Ground-state bootstrap of a Kerr oscillator with three-photon driving

A bosonic mode a has, with no cut-off on the number of quanta,
  H = a†²a² − 2a†a − 0.25(a†³ + a³) + 0.1(a†³a + a†a³).
Bound its lowest eigenvalue E₀ on both sides.

Bounds, including derived ones, are rounded outwards (lower ones down, upper ones up). Widths and growth factors come from the printed numbers, and keep two significant digits.

Means are taken in a ground state, averaged over complex conjugation, so they are real. The equation of motion is
  [a, H] = 0.3a†²a + 2a†a² + 0.1a³ − 0.75a†² − 2a
For y(m, n) = ⟨a†ᵐaⁿ⟩, stationarity is the recursion
  0.1(m − 3n) y(m + 2, n) + 2(m − n) y(m + 1, n + 1) + 0.1(3m − n) y(m, n + 2) + 0.75n y(m + 2, n − 1) − 0.75m y(m − 1, n + 2) − 0.3n(n − 1) y(m + 1, n − 1) + (m − n)(m + n − 3) y(m, n) + 0.3m(m − 1) y(m − 1, n + 1) + 0.75n(n − 1) y(m + 1, n − 2) − 0.75m(m − 1) y(m − 2, n + 1) − 0.1n(n − 2)(n − 1) y(m, n − 2) + 0.1m(m − 2)(m − 1) y(m − 2, n) + 0.25n(n − 2)(n − 1) y(m, n − 3) − 0.25m(m − 2)(m − 1) y(m − 3, n) = 0
Some of its first cases, as ⟨[O, H]⟩ = 0, are
  O = a: 0.1⟨a³⟩ + 2.3⟨a†a²⟩ − 0.75⟨a²⟩ − 2⟨a⟩ = 0
  O = a²: 0.2⟨a⁴⟩ + 4⟨a†a³⟩ + 0.6⟨a†²a²⟩ − 1.5⟨a†a²⟩ − 2⟨a²⟩ + 0.6⟨a†a⟩ − 1.5⟨a⟩ = 0
  O = a†a²: −0.1⟨a†a⁴⟩ + 2.5⟨a†²a³⟩ + 0.75⟨a⁴⟩ − 1.5⟨a†a³⟩ + 0.6⟨a†a²⟩ − 1.5⟨a²⟩ = 0
  O = a³: 0.3⟨a⁵⟩ + 6⟨a†a⁴⟩ + 0.9⟨a†²a³⟩ − 2.25⟨a†²a²⟩ + 1.8⟨a†a²⟩ − 4.5⟨a†a⟩ + 0.6⟨a⟩ − 1.5 = 0
No operator lowers the ground energy, so ⟨O†[H, O]⟩ ≥ 0:
  O = a: −0.4⟨a†a³⟩ − 2⟨a†²a²⟩ + 0.75⟨a³⟩ + 2⟨a†a⟩ ≥ 0
  O = a†: 0.4⟨a†a³⟩ + 2⟨a†²a²⟩ − 0.75⟨a³⟩ + 0.6⟨a²⟩ + 2⟨a†a⟩ − 2 ≥ 0
  O = a†a: −0.4⟨a†a³⟩ + 2.25⟨a³⟩ ≥ 0
  O = a²: −0.8⟨a†²a⁴⟩ − 4⟨a†³a³⟩ + 1.5⟨a†a⁴⟩ − 0.6⟨a†a³⟩ + 2⟨a†²a²⟩ + 1.5⟨a³⟩ ≥ 0
  O = a†²: 0.8⟨a†²a⁴⟩ + 4⟨a†³a³⟩ − 1.5⟨a†a⁴⟩ + 4.6⟨a†a³⟩ + 22⟨a†²a²⟩ − 4.5⟨a³⟩ + 4.8⟨a²⟩ + 16⟨a†a⟩ − 4 ≥ 0

For a short certificate, H equals −3.7 + v†Gv, where the positive pivots of G's Gaussian elimination show that it is a sum of squares:
  v = (a², a†a, a, a†, 1), G = [0.3597, 0.1, 0.07367, −0.25, 0.0503; 0.1, 0.6403, −0.03127, −0.0424, −1.424; 0.07367, −0.03127, 0.0271, −0.0503, 0.1371; −0.25, −0.0424, −0.0503, 0.1806, −0.0947; 0.0503, −1.424, 0.1371, −0.0947, 3.5194], pivots ≈ 0.36, 0.61, 0.0076, 0.0043, 0.13
So E₀ ≥ −3.7.

By themselves, squares O†O with O above degree 2 add nothing, since their leading terms can't cancel. They count in the rows that impose both ⟨O†O⟩ ≥ 0 and ⟨O†[H, O]⟩ ≥ 0. The table has the least and greatest ⟨H⟩ that the constraints allow, for all O up to a degree, from exactly checked semidefinite duals. The width between them is relative to 0.566, the best upper bound's gain over the best coherent state, whose energy is about −1.952.

constraints | free moments | lower | upper | width | seconds
squares only | 8 | −3.335 | none | — | 0.01
both, degree 2 | 9 | −3.335 | −0.603 | 4.8 | 0.03
both, degree 3 | 12 | −2.709 | −1.143 | 2.8 | 0.06
both, degree 4 | 15 | −2.5181587 | −1.951 | 1.0 | 0.1
both, degree 5 | 18 | −2.518150634 | −2.5181477 | 5.2×10⁻⁶ | 0.2
both, degree 6 | 21 | −2.518150634 | −2.518150633 | 1.8×10⁻⁹ | 0.6

A trial state with 70 oscillator states gives E₀ ≤ −2.518150633. With constraints left out at degree 5, and a looser tolerance that alone can cost up to 6×10⁻⁹, each bound's distance from the opposite end of the best interval, [−2.518150634, −2.518150633], grows by the factor in brackets:

restriction | lower | upper
O above degree 2 only annihilates | −2.943 (×4.2×10⁸) | −0.607 (×6.5×10⁵)
O above degree 2 has at most one creation operator | −2.51863 (×4.8×10⁵) | −2.152 (×1.2×10⁵)
⟨O†[H, O]⟩ ≥ 0 only to degree 4, stationarity kept | −2.518150644 (×11) | −2.518074 (×26)
⟨O†O⟩ only to degree 4 | −2.518150657 (×24) | −2.484 (×12000)

With ⟨H⟩ at most the trial state's energy, the constraints bound other means, beside uncertified values.

mean of | certified at degree 5 | an optimum with squares only
a†a | [1.91777, 1.91778] | 2.14
a†²a² | [2.43720, 2.43721] | 2.55
a† + a | [−1.30892, −1.30891] | −0.26
a†² + a² | [−1.34195, −1.34194] | −0.82

The best coherent state, rounded to a = −0.5 + 1.2i, gives E₀ ≤ −1.943. On the Fock states |1⟩, |2⟩, |4⟩, |5⟩, |7⟩,
  H = [−2, 0, −0.5√6, 0, 0; 0, −2, 0.4√3, −0.5√15, 0; −0.5√6, 0.4√3, 4, 0, −0.25√210; 0, −0.5√15, 0, 10, 0.5√42; 0, 0, −0.25√210, 0.5√42, 28],
and the vector (−0.61, 1, −0.25, 0.17, −0.05) gives E₀ ≤ −2.496. The ratio ⟨a†²a²⟩/⟨a†a⟩² is in [0.6626, 0.6627], so the number distribution is narrower than Poisson's.